Casimir bounds for spins 1/2 on a polyhedron of 13 triangles, 3 quadrilaterals and 3 pentagons

All 16 sites have spin s = 1/2. H = Σ J Sᵢ·Sⱼ over 33 bonds:
J = 1 on the path 1–2–…–16, 1–3, 1–9, 2–14, 3–5, 3–7, 3–8, 4–14, 6–10, 6–11, 6–15, 6–16, 9–11, 9–12, 9–13, 11–16, 12–14, 12–16, 14–16
Bound E₀, the lowest of its 65,536 energies, by splitting H into solvable pieces.

Bounds are rounded outwards (lower ones down, upper ones up). Gaps, the slack and its shares come from the printed numbers.

If H is a sum of pieces, E₀ is at least the sum of their lowest eigenvalues. S(A) sums the spins on the sites A, so S(A)² = Σ s(s+1) + 2Σ Sᵢ·Sⱼ. Two such spins of sizes a and b, coupled to c (written a ⊗ b → c), have S(A)·S(B) = [c(c+1) − a(a+1) − b(b+1)]/2. Images are under the 6 symmetries generated by (1 2)(4 8)(5 7)(9 14)(10 15)(11 16) and (1 4 7)(2 5 8)(6 9 14)(10 13 15)(11 12 16).

Minimizing each bond, E₀ ≥ −33×(1/2)×(1/2 + 1) = −24.75. That would need S₃·S(1,2,4,5,7,8) = −6×0.75 = −4.5, below its minimum −2.

A star is a site with some of its neighbours. A linear program shares the couplings among stars:
  0.5 S₃·S(1,2,4,5,7,8) ≥ −0.5×(1/2)×(3 + 1) = −1
  0.5 S₆·S(5,7,10,11,15,16) ≥ −0.5×(1/2)×(3 + 1) = −1; likewise S₉·S(1,8,10,11,12,13) and S₁₄·S(2,4,12,13,15,16)
  0.5 S₁₁·S(6,9,10,12,16) ≥ −0.5×(1/2)×(5/2 + 1) = −0.875; likewise S₁₂·S(9,11,13,14,16) and S₁₆·S(6,11,12,14,15)
  0.5 S₁·S(2,3,9) ≥ −0.5×(1/2)×(3/2 + 1) = −0.625; likewise S₂·S(1,3,14), S₄·S(3,5,14), S₅·S(3,4,6), S₇·S(3,6,8) and S₈·S(3,7,9)
  0.5 S₁₀·S(6,9,11) ≥ −0.5×(1/2)×(3/2 + 1) = −0.625; likewise S₁₃·S(9,12,14) and S₁₅·S(6,14,16)
Pairs in several pieces get their full J: 2×0.5 = 1 on 1–2, 1–3, 1–9, 6–10, 6–11, 10–11, 11–12 (and pairs equivalent by symmetry). So E₀ ≥ −1 − 3×1 − 3×0.875 − 6×0.625 − 3×0.625 = −12.25. No weights do better: ⟨Sᵢ·Sⱼ⟩ = −2/3 on 1–2; −1/3 on 1–3; −0.25 on 1–9, 6–11, 10–11; −0.5 on 6–10, 11–12 (and images) obeys all such inequalities at this energy. But it makes S(11,12,16)² = 2.25 + 2×(−3×0.5) = −0.75, below its minimum 0.75.

Adding triangles:
  0.5 S₆·S(5,7,10,16) ≥ −0.5×(1/2)×(2 + 1) = −0.75 [6 images]
  0.5 S(1,2,3)² ≥ 0.5×(1/2)×(3/2) = 0.375; likewise S(3,4,5)² and S(3,7,8)²
  0.25 S(6,10,11)² ≥ 0.25×(1/2)×(3/2) = 0.1875; likewise S(6,15,16)², S(9,10,11)², S(9,12,13)², S(12,13,14)² and S(14,15,16)²
  0.5 S(11,12,16)² ≥ 0.5×(1/2)×(3/2) = 0.375
Pairs in several pieces get their full J: 2×0.5 = 1 on 1–9, 6–10, 6–11, 10–11 (and pairs equivalent by symmetry). Subtract the squares' s(s+1) terms, 10.5×0.75 = 7.875. So E₀ ≥ −6×0.75 + 3×0.375 + 6×0.1875 + 0.375 − 7.875 = −9.75. Bicliques such as S(1,8)·S(3,9) gain nothing.

Any state's mean energy bounds E₀ from above. A collinear state with 3, 6, 9, 11, 14 down frustrates 1–2, 4–5, 6–11, 7–8, 9–11, 12–13, 12–16, 15–16 and gives −25×0.25 + 8×0.25 = −4.25. In a coupled state Sᵢ acts as gᵢS(A) (projection theorem), with g = 1 at first. Joining A to B adds the energy K times the product S(A)·S(B), where K = Σ J gᵢgⱼ over the bonds between them:
  Align S(1,8) to 1: g = 1/2.
  Align S(2,4) to 1: g = 1/2.
  Align S(3,9) to 1: g = 1/2.
  Align S(5,7) to 1: g = 1/2.
  S₁₅ with S₁₆, 1/2 ⊗ 1/2 → 0: product (0 − 0.75 − 0.75)/2 = −0.75, K = 1, energy −0.75.
  S₁₀ with S₁₁, 1/2 ⊗ 1/2 → 0: product (0 − 0.75 − 0.75)/2 = −0.75, K = 1, energy −0.75.
  S₁₂ with S₁₃, 1/2 ⊗ 1/2 → 0: product (0 − 0.75 − 0.75)/2 = −0.75, K = 1, energy −0.75.
  S(5,7) with S₆, 1 ⊗ 1/2 → 1/2: product (0.75 − 2 − 0.75)/2 = −1, K = 2×1×(1/2) = 1, energy −1; g scales by (2 − 1)/0.75 = 4/3 and −1/3.
  S(5,6,7) with S₁₄, 1/2 ⊗ 1/2 → 1: product (2 − 0.75 − 0.75)/2 = 0.25, K = 0, energy 0; g scales by 1/2 and 1/2.
  S(2,4) with S(5,6,7,14), 1 ⊗ 1 → 0: product (0 − 2 − 2)/2 = −2, K = 2×1×(1/2)×(1/2) + 1×(1/3)×(1/2) = 2/3, energy −4/3.
  S(1,8) with S(3,9), 1 ⊗ 1 → 0: product (0 − 2 − 2)/2 = −2, K = 4×1×(1/2)×(1/2) = 1, energy −2.
So E₀ ≤ −3×0.75 − 1 − 4/3 − 2 = −79/12, with S = 0.

method | certified E₀ | relative gap to −7.2939
33 bonds | ≥ −24.7500 | 239%
+ 342 stars | ≥ −12.2500 | 68%
+ 13 triangles | ≥ −9.7500 | 34%
+ 15 bicliques | ≥ −9.7500 | 34%
+ mixtures of S(A)², S(B)², S(A)·S(B) on pairs, ≤ 6 connected sites, stars or bicliques (0.2 s) | ≥ −8.8251 | 21%
SDP, ⟨O†O⟩ ≥ 0 for O linear in the spins (26 moments, <0.1 s) | ≥ −13.8637 | 90%
SDP, O quadratic (978 moments, 1 s) | ≥ −7.8532 | 7.7%
collinear | ≤ −4.2500 | 42%
coupled | ≤ −6.5833 | 9.7%
matrix-product state (80 multiplets kept, S = 1, 2 s) | ≤ −7.2939 | 0

Uncertified ⟨Sᵢ·Sⱼ⟩, averaged over images, in the matrix-product state (coupled state in brackets): −0.227 (−0.111) on 1–2, −0.195 (−0.167) on 1–3, −0.374 (−0.500) on 1–9, −0.179 (0.000) on 6–10, −0.083 (0.000) on 6–11, −0.334 (−0.750) on 10–11, −0.210 (0.000) on 11–12. The last split's slack, −7.2939 + 9.75 = 2.4561, divides among its pieces by how far their means in that state (from unrounded correlations) exceed their minima:
piece | mean | minimum | share with images
0.5 S₆·S(5,7,10,16) | −0.505 | −0.75 | 60%
0.25 S(6,10,11)² | 0.265 | 0.1875 | 19%
0.5 S(1,2,3)² | 0.51 | 0.375 | 16%
0.5 S(11,12,16)² | 0.49 | 0.375 | 5%